Bounds from closed walks for the mass-imbalanced Hubbard model on a chain with four-rings and six sites per cell at n = 1

Spin-½ electrons move on an infinite one-dimensional lattice with sites A, B, C, D, E and F in each cell. Each cell's bonds, with the far end's cell offset in brackets, are of four types:
  α: A–E, B–F, A–E(1), F–B(1), with t↑ = 1, t↓ = 0.8
  β: A–F, with t↑ = 1, t↓ = 0.8
  γ: B–E, with t↑ = 1, t↓ = 0.8
  δ: A–C, F–D(1), with t↑ = 2, t↓ = 1.6
Coordination numbers are 4 for A and F, 3 for B and E, and 1 for C and D.

  H = Σ_bonds [−t↑ T↑_ij − t↓ T↓_ij] + Σ_sites U d_i,

with T↑_ij = c†_i↑ c_j↑ + h.c., T↓_ij = c†_i↓ c_j↓ + h.c., n_i = n_i↑ + n_i↓ and d_i = n_i↑ n_i↓. Here U = 5. There is n = 1 electron per site, with any magnetization, and e is the ground-state energy per site. What do closed walks prove about e and ⟨d⟩?

Bounds are rounded outwards (lower ones down, upper ones up). Gaps come from the printed bounds, as does the percentage after “at least”, which is rounded down.

The Langer–Mattis bound. The lattice is bipartite, with A, B and D on one side and C, E and F on the other, so averaging over particle–hole conjugation makes every ⟨n_iσ⟩ = ½. Then b_iσ = (2n_i,−σ − 1)c_iσ has {b, b†} = 1 and ⟨{c, b†}⟩ = 0, so c and b obey Pauli's principle as two orbitals would. Since d = (c†b + b†c)/4 + n_σ/2, H is quadratic in them apart from U/4 per site, and a level ε of the spin-up hopping matrix gives the block [[ε, 25/36], [25/36, 0]] for spin up and 0.8 times that for spin down, with U shared in the ratio of the hoppings. Filling the negative levels gives
  e ≥ 1.25 − avg √(0.81ε² + 1.5625),
where avg is the mean over that matrix's spectrum. The Fermi sea of the mean hopping in a staggered magnetic field ±Δ has ⟨d_i⟩ = ¼ − m_i², m_i being its staggered shift of ⟨n_i↑⟩. With |U|m² ≥ 2Δm − Δ²/|U|,
  e ≤ 1.25 + Δ²/5 − avg √(0.81ε² + Δ²).

At wave number k the levels solve ε⁶ − (14 + 4 cos k)ε⁴ + (43 + 20 cos k + 2 cos 2k)ε² − 16 = 0. Let w count the walks of j steps to each site, weighted by the product of their t. Then Σw², averaged over the start, is M_2j = avg ε^2j.
  From A (and likewise F), by j:
    1: 2 on C; 1 on E, F, E(1). Σw² = 7.
    2: 7 on A; 2 on B, B(1), D(1); 1 on A(−1), A(1). Σw² = 63.
    3: 15 on F; 14 on C; 10 on E, E(1); 3 on F(−1), F(1); 2 on C(−1), C(1); 1 on E(−1), E(2). Σw² = 649.
    4: 63 on A; 30 on D(1); 28 on B, B(1); 18 on A(−1), A(1); 6 on D, D(2); 4 on B(−1), B(2); 1 on A(−2), A(2). Σw² = 7191.
    5: 179 on F; 126 on C; 109 on E, E(1); 62 on F(−1), F(1); 36 on C(−1), C(1); 23 on E(−1), E(2); 5 on F(−2), F(2); 2 on C(−2), C(2); 1 on E(−2), E(3). Σw² = 83077.
  From B (and likewise E), by j:
    1: 1 on F(−1), E, F. Σw² = 3.
    2: 3 on B; 2 on A(−1), A, D, D(1); 1 on B(−1), B(1). Σw² = 27.
    3: 10 on F(−1), F; 7 on E; 4 on C(−1), C; 3 on E(−1), E(1); 1 on F(−2), F(1). Σw² = 301.
    4: 28 on A(−1), A; 27 on B; 20 on D, D(1); 14 on B(−1), B(1); 4 on A(−2), A(1); 2 on D(−1), D(2); 1 on B(−2), B(2). Σw² = 3531.
    5: 109 on F(−1), F; 83 on E; 56 on C(−1), C; 46 on E(−1), E(1); 23 on F(−2), F(1); 8 on C(−2), C(1); 5 on E(−2), E(2); 1 on F(−3), F(2). Σw² = 42393.
  From C (and likewise D), by j:
    1: 2 on A. Σw² = 4.
    2: 4 on C; 2 on E, F, E(1). Σw² = 28.
    3: 14 on A; 4 on B, B(1), D(1); 2 on A(−1), A(1). Σw² = 252.
    4: 30 on F; 28 on C; 20 on E, E(1); 6 on F(−1), F(1); 4 on C(−1), C(1); 2 on E(−1), E(2). Σw² = 2596.
    5: 126 on A; 60 on D(1); 56 on B, B(1); 36 on A(−1), A(1); 12 on D, D(2); 8 on B(−1), B(2); 2 on A(−2), A(2). Σw² = 28764.
    6: 358 on F; 252 on C; 218 on E, E(1); 124 on F(−1), F(1); 72 on C(−1), C(1); 46 on E(−1), E(2); 10 on F(−2), F(2); 4 on C(−2), C(2); 2 on E(−2), E(3). Σw² = 332308.
Carried on to j = 6, this gives M_2 = (2 × 7 + 2 × 3 + 2 × 4)/6 = 14/3, M_4 = (2 × 63 + 2 × 27 + 2 × 28)/6 = 118/3, M_6 = (2 × 649 + 2 × 301 + 2 × 252)/6 = 1202/3, M_8 = (2 × 7191 + 2 × 3531 + 2 × 2596)/6 = 13318/3, M_10 = 154234/3 and M_12 = 1833802/3.

In x = ε², the square root has negative even derivatives and positive odd ones. So Gauss's quadrature overestimates its mean, and Radau's, with an extra node at x = 0, underestimates it.
  One Gauss node, at M_2: e ≥ 1.25 − √(0.81 × 14/3 + 1.5625) ≥ −1.0614.
  One Radau node, at M_4/M_2 = 59/7 with weight M_2²/M_4 = 98/177, and Δ = 1.9: 1.25 + 0.722 − (79/177) × 1.9 − (98/177)√(0.81 × 59/7 + 3.61) gives e ≤ −0.6647.
More nodes are zeros of the orthogonal polynomials P_(j+1) = εP_j − a_j P_(j−1), with a_j = 14/3, 79/21, 2178/553, 2604/869, 20461/6138, 230717/72261. An equation with ≈ has rounded coefficients, and the nodes solve the exact one. Each sum is of weight × square root, and its bound is certified from unrounded values.
  Gauss, to M_6: 79x² − 977x + 1452 = 0 at 1.72748 and 10.63960; 0.67020 × 1.72098 + 0.32980 × 3.19070 ≈ 2.20569, so e ≥ −0.9557.
  Radau, to M_8, Δ = 1.9: 11x² − 169x + 480 = 0 at 3.76085 and 11.60278; 0.25833 × 1.90000 + 0.50227 × 2.57998 + 0.23940 × 3.60670 ≈ 2.65012, so e ≤ −0.6781.
  Gauss, to M_10: 558x³ − 10433x² + 47353x − 34188 = 0 at 0.88716, 5.70544 and 12.10453; 0.46776 × 1.51033 + 0.34236 × 2.48675 + 0.18988 × 3.37152 ≈ 2.19802, so e ≥ −0.9481.
  Radau, to M_12, Δ = 1.9: x³ − 21.89x² + 133.92x − 200.59 ≈ 0 at 2.224692, 7.280301 and 12.384968; 0.179428 × 1.900000 + 0.419535 × 2.326371 + 0.241641 × 3.083349 + 0.159396 × 3.693484 ≈ 2.650697, so e ≤ −0.6786.
Walks of 16 steps give −0.9472 ≤ e ≤ −0.6787, and of 24 or 32 steps give −0.9471 ≤ e ≤ −0.6787, in <0.1 s. By Radau's rule the lower formula is at most −0.9470.

Anderson's bound instead spreads one cell of H − μN over equivalent terms of an operator h on the sites A0 B0 C0 E0 F0 E1, numbered from 1, and takes its lowest level over all particle numbers. Sites are named by position, so B1 is site B of cell 1. The best weights, at μ = 2.5, round to
  h = −1.77 T↓_14 − 1.08 T↓_16 − 0.35 T↓_25 − 0.8 T↓_15 − 0.8 T↓_24 − 3.2 T↓_13 − 2.2 T↑_14 − 1.41 T↑_16 − 0.39 T↑_25 − T↑_15 − T↑_24 − 4 T↑_13 + 10.08 d_1 − 0.08 d_5 + 3.17 d_2 + 6.83 d_4 + 10 d_3 − 5.04 n_1 + 0.04 n_5 − 1.59 n_2 − 3.41 n_4 − 5 n_3.
With 0, 1, 2, … electrons the lowest levels are about 0.00, −9.62, −15.51, −18.66, −20.37, −20.430, −20.432, −20.431, −20.37, −18.66, −15.51, −9.62, 0.00. The proved minimum gives e ≥ [−20.4318 + 2.5 × 6]/6 = −0.9053.
Below, U varies, and the best bounds' gap is relative to |upper bound|.
U | Langer–Mattis | cluster | upper bound | gap
1.25 | −1.4403 | −1.4660 | −1.3970 | 3.1%
2.5 | −1.2349 | −1.2364 | −1.0883 | 13%
5 | −0.9471 | −0.9053 | −0.6787 | 33%
10 | −0.6245 | −0.5514 | −0.3668 | 50%
20 | −0.3557 | −0.2942 | −0.1875 | 57%
The cluster is better at U = 5, 10 and 20. At large U the two formulas tend to −7.56/|U| and −3.78/|U|.

At U = 5, a matrix-product state of bond dimension 100 improves the upper bound to −0.8574, so at least 66% of the gap between the two 32-step bounds lies on the upper side. Thus −0.9053 ≤ e ≤ −0.8574. The lower bound comes from the cluster, as worked above. Since e is concave in U with slope ⟨d⟩, the chord to U = 10 gives ⟨d⟩ ≥ (−0.5514 + 0.8574)/5 ≥ 0.061, and that to U = 2.5 gives ⟨d⟩ ≤ (−0.8574 + 1.2349)/2.5 ≤ 0.151. Uncertified, the lower formula's slope is 0.092, and the best trial state has 0.104.